XY chain of three spins with a mode that stretches one bond

With Pauli matrices X, Y, Z, and no cut-off on the quanta, whose energy is the unit,
H = h + a†a + gV(a + a†), g = 0.5,
h = 0.5(X₁ + X₂ + X₃) + 0.5(X₁X₂ + Y₁Y₂ + X₂X₃ + Y₂Y₃),
V = X₂X₃ + Y₂Y₃.
Enclose the lowest energy E.

Bounds are rounded outwards (lower ones down, upper ones up). Gaps come from the printed numbers.

h has the lowest level −1.891. With |A|² = A†A, dropping |a + gV|² leaves h − 0.25V² ≥ −2.738, where
V² = 2 − 2Z₂Z₃.
The bound ignores the commutators
C = [h, V] = i(Y₂Z₃ + Z₂Y₃) + i(X₁Z₂Y₃ − Y₁Z₂X₃),
D = [V, C] = −2(X₂ + X₃) − 2(X₁X₂ + Y₁Y₂),
C†C = 4 + 2X₁ − 2(Z₁Z₃ − X₂X₃) + 2(X₁X₂X₃ + Y₁X₂Y₃).

Eigenstates have ⟨[H, Va]⟩ = ⟨(C − V)a − gV²⟩ = 0. Adding cg times this and its adjoint turns the square into |a + g(1 − c)V − gcC|², and leaves h − g²[(1 + c²)V² − c(1 − c)D + c²C†C]. Its lowest level, a lower bound on E for any c, is at least −2.724 at c = 0.03, −2.717 at 0.05, −2.707 at 0.1, −2.707 at 0.15 and −2.718 at 0.2 (near the best of eleven values tried, 9 ms in all). For c = 0.1 the operator is
h − 0.2525V² + 0.0225D − 0.0025C†C = −0.515 + 0.495X₁ + 0.455(X₂ + X₃) + 0.455(X₁X₂ + Y₁Y₂) + 0.005Z₁Z₃ + 0.495X₂X₃ + 0.5Y₂Y₃ + 0.505Z₂Z₃ − 0.005(X₁X₂X₃ + Y₁X₂Y₃).

The adiabatic bound works with the coordinate q = (a + a†)/2 instead. The zero-point energy of an oscillator of frequency κ gives a†a ≥ (1 − κ²)q² − (1 − κ)/2, and what is left can be minimized at each q. The lowest level of h + qV is concave in q, so it lies above its chords, and its slope is at most 2 in size. At q = −1.2, −1, …, 1.2 it is at least −2.148, −1.803, −1.623, −1.516, −1.517, −1.65, −1.892, −2.198, −2.54, −2.9, −3.272, −3.65, −4.034. With κ = 0.25 the worst piece is −1.73 − 1.92q + 0.9375q² − 0.375, at q ≈ 1.024, so E ≥ −3.089. A finer and wider grid gives −3.088 at κ = 0.25, and a coherent state at q = 0.95 gives E ≤ −2.652.

Ritz gives −2.360 with 1 quantum, −2.557 with 2, −2.6597 with 4 and −2.6681059 with 8. From below, E ≥ x if every 8×8 pivot Fₙ = h + n − x − (n + 1)g²VFₙ₊₁⁻¹V is positive, where a completed square shows Fₙ ≥ n/2 for large n. With that and Ritz at 18 quanta, E is in [−2.6681109, −2.6681108] (30 ms). Relative to the shift from h's level (≈ 0.777) the gaps are 9.0% (square), 5.0% (commutator) and 54% (adiabatic).

uncertified means | h | V² | D | C†C
lowest level at c = 0 | −1.84 | 3.60 | 2.13 | 1.88
at c = 0.1 | −1.82 | 3.67 | 1.86 | 1.86
Ritz state, with ⟨a†a⟩ ≈ 0.88 | −1.76 | 3.76 | 1.43 | 2.05

As g varies, with the lower bounds on the left:
g | square | commutator (c) | adiabatic (κ) | E | coherent state
0.125 | −1.940 | −1.936 (0.2) | −2.089 (0.8) | [−1.931, −1.930] | −1.923
0.25 | −2.091 | −2.076 (0.15) | −2.339 (0.6) | [−2.057, −2.056] | −2.037
0.375 | −2.353 | −2.326 (0.15) | −2.663 (0.4) | [−2.295, −2.294] | −2.272
0.5 | −2.738 | −2.707 (0.1) | −3.088 (0.25) | [−2.669, −2.668] | −2.652
0.75 | −3.904 | −3.876 (0.1) | −4.308 (0.1) | [−3.842, −3.841] | −3.834
1 | −5.602 | −5.579 (0.05) | −6.039 (0.05) | [−5.556, −5.555] | −5.553